Moment bounds for a square of two-orbital ions with seven electrons

The cluster has eight orbitals and seven electrons, with model parameters in eV:
- ions A, B, C and D: orbitals a and b at ε = 0; U = 1.5, J = 0.3
Each atom has Σ εᵢnᵢ + U Σ nᵢ↑nᵢ↓, plus Kanamori's (U − 5J/2)nᵢnⱼ − 2J Sᵢ·Sⱼ + J(c†ᵢ↑c†ᵢ↓cⱼ↓cⱼ↑ + h.c.) for each pair of its orbitals. The hopping −t Σσ (c†ᵢσ cⱼσ + h.c.) has t = 0.8 for A(a)–B(a), B(a)–C(a), C(a)–D(a) and A(a)–D(a).

E(S) is this finite model's lowest energy with total spin S, measured from 1.8 eV, the rounded minimum without hopping. Do high-degree operators on single atoms or bilinears between atoms give the better lower bound?

Bounds are rounded outwards (lower ones down, upper ones up, after a tiny safety margin that can shift even round values). Gaps and percentages come from the printed numbers, and those marked ≤ are rounded up.

Writing n(s) for n electrons with spin s, the interacting atoms have these lowest energies at and near their fillings:
- A, B, C and D: 0(0) at 0; 1(1/2) at 0; 2(0) at 1.2; 2(1) at 0.6; 3(1/2) at 3

Without hopping, a lowest state has 1(1/2) on A, 2(1) on B, 2(1) on C and 2(1) on D, at 0.6 + 0.6 + 0.6. With it, numerical eigenvectors give E(1/2) ≤ −2.3791, E(3/2) ≤ −2.3802, E(5/2) ≤ −2.3417 and E(7/2) ≤ −1.5999. For certified lower bounds we minimize ⟨H⟩ over symmetric moments that make ⟨X†Y⟩ positive semidefinite for X and Y in one list for the whole cluster, in a state annihilated by Σnᵢ − 7, by the total Sᶻ − S and S⁺, and by operators that lead to an impossible sector. The list always has 1, c, c† and the bilinears within each atom.

One route adds the bilinears between atoms, which gives the D, Q and G conditions. The other makes each interacting atom's density matrix positive, and adds the spin-½ parts of its cubic operators c†cc and quintic ones c†c†ccc, with adjoints, in which just one orbital, a hopping one, appears an odd number of times. For example, with A's orbitals numbered in order, the commutator of c₁↑ with that atom's energy is 1.5n₁↓c₁↑ + 0.6n₂↑c₁↑ + 0.9n₂↓c₁↑ − 0.3S⁻₂c₁↓ + 0.3c†₁↓c₂↓c₂↑. Spin dressing adds Sᶻc↑ + S⁻c↓, with an ion's spin and another atom's hopping electron.

constraints | moments for each S | seconds | E(1/2) ≥ | E(3/2) ≥ | E(5/2) ≥ | gap/|E(3/2)|
atomic density matrices | 53, 53, 53 | 0.3 | −3.201 | −3.201 | −3.201 | 34%
those + cubic | 109, 109, 109 | 0.4 | −2.741 | −2.708 | −2.510 | 14%
those + cubic + quintic | 229, 229, 229 | 1.1 | −2.737 | −2.698 | −2.509 | 13%
DQG | 101, 101, 101 | 0.8 | −2.570 | −2.515 | −2.3512 | 5.7%
DQG + atomic density matrices | 106, 106, 106 | 0.9 | −2.569 | −2.511 | −2.3506 | 5.5%
both routes | 266, 266, 266 | 2.0 | −2.507 | −2.4743 | −2.3434 | 4.0%
both + spin dressing | 370, 370, 370 | 4.3 | −2.4400 | −2.4121 | −2.3432 | 1.3%

For the quartet, which hopping takes down to −2.38 eV, the atomic route leaves 2.4 times the gap that DQG does. The trial states put the doublet 1.1 meV above the quartet, but the best bracket on E(1/2) is 60.9 meV wide, so the table doesn't prove that order. These are some uncertified optimal moments for S = 3/2, each rounded on its own, where a hop is Σσ (c†c + h.c.).

mean of | first row | with cubic | DQG | last row | trial state, symmetrized
electrons in A(a) | 0.887 | 0.750 | 0.774 | 0.755 | 0.750
electrons in A(b) | 0.863 | 1.000 | 0.976 | 0.995 | 1.000
spin squared on A | 1.688 | 1.502 | 1.464 | 1.448 | 1.440
hop A(a)–B(a) | 1.000 | 0.967 | 0.914 | 0.924 | 0.929
spin product of A and B | −0.250 | −0.188 | −0.326 | −0.241 | −0.150

Scaling every hopping changes the comparison as follows.

S | factor | E(S) ≤ | with cubic | gap | DQG | gap
1/2 | 0.25 | −0.3759 | −0.546 | 45% | −0.606 | 61%
1/2 | 0.5 | −0.9595 | −1.226 | 28% | −1.192 | 24%
1/2 | 2 | −5.4686 | −5.900 | 7.9% | −5.604 | 2.5%
1/2 | 4 | −11.8098 | −12.281 | 4.0% | −11.9050 | 0.81%
3/2 | 0.25 | −0.4105 | −0.539 | 31% | −0.573 | 40%
3/2 | 0.5 | −0.9807 | −1.207 | 23% | −1.140 | 16%
3/2 | 2 | −5.4640 | −5.854 | 7.1% | −5.5634 | 1.8%
3/2 | 4 | −11.8062 | −12.227 | 3.6% | −11.8803 | 0.63%
5/2 | 0.25 | −0.4115 | −0.519 | 26% | −0.4728 | 15%
5/2 | 0.5 | −0.9482 | −1.129 | 19% | −0.9812 | 3.5%
5/2 | 2 | −5.4417 | −5.5410 | 1.8% | −5.4436 | 0.035%
5/2 | 4 | −11.79480 | −11.8461 | 0.43% | −11.79512 | ≤0.01%